Order of two Bloch levels at Γ in a tetragonal lattice with space group P4̄2₁c

A particle in the infinite continuum has H = −∇² + V, with

V = 0.1 C₁ + 0.2 C₂ + 0.2 C₃ + 0.2 C₄
C₁ = cos x cos z + cos y cos z
C₂ = cos x sin 2z − cos y sin 2z
C₃ = cos x cos y cos 2z
C₄ = sin x sin y sin 2z

The coordinates are the phases bᵢ·r of the cell's reciprocal basis, so ∇² = ∂x² + ∂y² + 0.25∂z², with energies in units of ħ²b₁²/2m. Reciprocal vectors G = (h, j, l) have integer entries, and |G|² = h² + j² + 0.25l².

At Bloch vector k = (0, 0, 0), sector A is odd under (x, y, z) → (−y + π, −x + π, z + π) and (−y, x, −z). Sector B is odd under (−y + π, −x + π, z + π) and (−x + π, y + π, −z + π). Bound their lowest levels, E_A and E_B, and Δ = E_B − E_A.

Bounds are rounded outwards (lower ones down, upper ones up), and each term in a sum's upper bound is rounded up. Percentages, and bounds on Δ for this V, come from the printed numbers.

Term by term V ≥ −(0.1×2 + 0.2×2 + 0.2×1 + 0.2×1) = −1, and subdividing the cell proves V ≥ v = −0.448.

Sector A has symmetrized waves of kinetic energy 0.25, 1.25, 2, …, of which eight are needed.

function | kinetic energy t | mean square
f₁ = sin z | 0.25 | 1/2
f₂ = cos x cos z − cos y cos z | 1.25 | 1/2
f₃ = cos x sin 2z + cos y sin 2z | 2 | 1/2
f₄ = sin x sin y cos z | 2.25 | 1/8
f₅ = cos x cos y sin z | 2.25 | 1/8
f₆ = cos x cos 3z − cos y cos 3z | 3.25 | 1/2
f₇ = sin x sin y cos 3z | 4.25 | 1/8
f₈ = cos x cos y sin 3z | 4.25 | 1/8

C₁f₁ = (1/2) f₃
C₂f₁ = (1/2) f₂ − (1/2) f₆
C₃f₁ = −(1/2) f₅ + (1/2) f₈
C₄f₁ = (1/2) f₄ − (1/2) f₇
Vf₁ = 0.1 f₂ + 0.05 f₃ + 0.1 f₄ − 0.1 f₅ − 0.1 f₆ − 0.1 f₇ + 0.1 f₈

So f₁ has energy θ = 0.25, and squared couplings (after normalization) w₂ = 0.1² = 0.01, w₃ = 0.05² = 0.0025, w₄ = 0.1²/4 = 0.0025, w₅ = 0.1²/4 = 0.0025, w₆ = 0.1² = 0.01, w₇ = 0.1²/4 = 0.0025 and w₈ = 0.1²/4 = 0.0025. W = V − v is nonnegative with mean 0.448 in f₁, so Cauchy–Schwarz gives W ≥ |Wf₁⟩⟨Wf₁|/⟨f₁, Wf₁⟩ (Aronszajn). This rank-one term lifts the lowest level of −∇² + v from −0.198 to at least E, for any E between that and the next level, 0.802, at which Σ w/(t + v − E) ≤ 0.448²/(E + 0.198) − 0.448. At E = 0.223 the left side is 0.01/0.579 + 0.0025/1.329 + 0.005/1.579 + 0.01/2.579 + 0.005/3.579 ≤ 0.0173 + 0.0019 + 0.0032 + 0.0039 + 0.0014 = 0.0277 and the right is at least 0.0287, so E_A ≥ 0.223. V averages −0.05 in f₂, so f₁ + u f₂ has energy (0.25 + 0.2 u + 1.2 u²)/(1 + u²), and u = −0.1 gives E_A ≤ 0.240.

Sector B starts at t = 0.25, 1, 1.25, …, of which nine are needed.

function | t | mean square
g₁ = cos z | 0.25 | 1/2
g₂ = cos x + cos y | 1 | 1
g₃ = cos x sin z − cos y sin z | 1.25 | 1/2
g₄ = cos x cos 2z + cos y cos 2z | 2 | 1/2
g₅ = cos x cos y cos z | 2.25 | 1/8
g₆ = sin x sin y sin z | 2.25 | 1/8
g₇ = cos x sin 3z − cos y sin 3z | 3.25 | 1/2
g₈ = cos x cos y cos 3z | 4.25 | 1/8
g₉ = sin x sin y sin 3z | 4.25 | 1/8

C₁g₁ = (1/2) g₂ + (1/2) g₄
C₂g₁ = (1/2) g₃ + (1/2) g₇
C₃g₁ = (1/2) g₅ + (1/2) g₈
C₄g₁ = (1/2) g₆ + (1/2) g₉
Vg₁ = 0.05 g₂ + 0.1 g₃ + 0.05 g₄ + 0.1 g₅ + 0.1 g₆ + 0.1 g₇ + 0.1 g₈ + 0.1 g₉

Here θ = 0.25, and w₂ = 0.05²×2 = 0.005, w₃ = 0.1² = 0.01, w₄ = 0.05² = 0.0025, w₅ = 0.1²/4 = 0.0025, w₆ = 0.1²/4 = 0.0025, w₇ = 0.1² = 0.01, w₈ = 0.1²/4 = 0.0025 and w₉ = 0.1²/4 = 0.0025. Now W has mean 0.448, and E = 0.211 lies between −0.198 and 0.552. The sum is 0.005/0.341 + 0.01/0.591 + 0.0025/1.341 + 0.005/1.591 + 0.01/2.591 + 0.005/3.591 ≤ 0.0147 + 0.0170 + 0.0019 + 0.0032 + 0.0039 + 0.0014 = 0.0421, against 0.448²/0.409 − 0.448 ≥ 0.0427, so E_B ≥ 0.211. V averages 0.05 in g₃, so g₁ + u g₃ has energy (0.25 + 0.2 u + 1.3 u²)/(1 + u²), and u = −0.094 gives E_B ≤ 0.241.

So far −0.029 ≤ Δ ≤ 0.018, which leaves the order open. Now let P project on a sector's n functions of least kinetic energy, listed above or not. Ritz's upper bound ignores the rest. Schur's lower bound keeps the couplings to them, but lowers V to −0.448 among them. Aronszajn's lowers W = V + 0.448 ≥ 0 to WP(PWP)⁻¹PW, and also bounds the second level, which Temple's inequality needs.

sector | n | Ritz (upper) | Schur | Aronszajn | Temple | (upper − best lower)/splitting | time
A | 1 | 0.250 | 0.222 | 0.223 | 0.194 | 445% | 4 ms
A | 3 | 0.2382 | 0.2303 | 0.2304 | 0.2175 | 129% | 4 ms
A | 7 | 0.2333 | 0.2315 | 0.2315 | 0.2268 | 30% | 4 ms
A | 16 | 0.231730 | 0.231712 | 0.231712 | 0.231606 | 0.30% | 5 ms
A | 39 | 0.23171438 | 0.23171354 | 0.23171355 | 0.23170499 | 0.014% | 8 ms
A | 86 | 0.23171358 | 0.23171357 | 0.23171357 | 0.23171357 | 0.00016% | 18 ms
B | 1 | 0.250 | 0.208 | 0.211 | 0.133 | 643% | 4 ms
B | 3 | 0.2341 | 0.2239 | 0.2242 | 0.2045 | 163% | 4 ms
B | 7 | 0.2305 | 0.2248 | 0.2250 | 0.2100 | 91% | 4 ms
B | 16 | 0.225678 | 0.225649 | 0.225649 | 0.225450 | 0.48% | 4 ms
B | 40 | 0.22565167 | 0.22565084 | 0.22565084 | 0.22564029 | 0.014% | 8 ms
B | 88 | 0.22565088 | 0.22565087 | 0.22565087 | 0.22565086 | 0.00016% | 18 ms

Hence −0.00606271 ≤ Δ ≤ −0.00606269, and B is lower. Among all the levels at this k (uncertified), E_A is band 3 and E_B is band 2.

First-order perturbation theory gives Δ = 0, missing the splitting. Second order gives 0.25 − 0.01/1 − 0.0025/1.75 − 0.005/2 − 0.01/3 − 0.005/4 ≈ 0.23149 for A, which is provably too low, by about 3.7% of |Δ|. For B it gives 0.25 − 0.005/0.75 − 0.01/1 − 0.0025/1.75 − 0.005/2 − 0.01/3 − 0.005/4 ≈ 0.22482, which is provably too low, by about 14% of |Δ|.

With λV in place of V, the two unrounded second-order sums predict Δ ≈ −0.006667 λ².

λ | predicted | certified Δ
−1 | −0.00667 | [−0.00672, −0.00671]
0.25 | −0.000417 | [−0.000411, −0.000410]
0.5 | −0.00167 | [−0.00161, −0.00160]
1 | −0.00667 | [−0.00607, −0.00606]
2 | −0.0267 | [−0.0206, −0.0205]
4 | −0.107 | [−0.0516, −0.0515]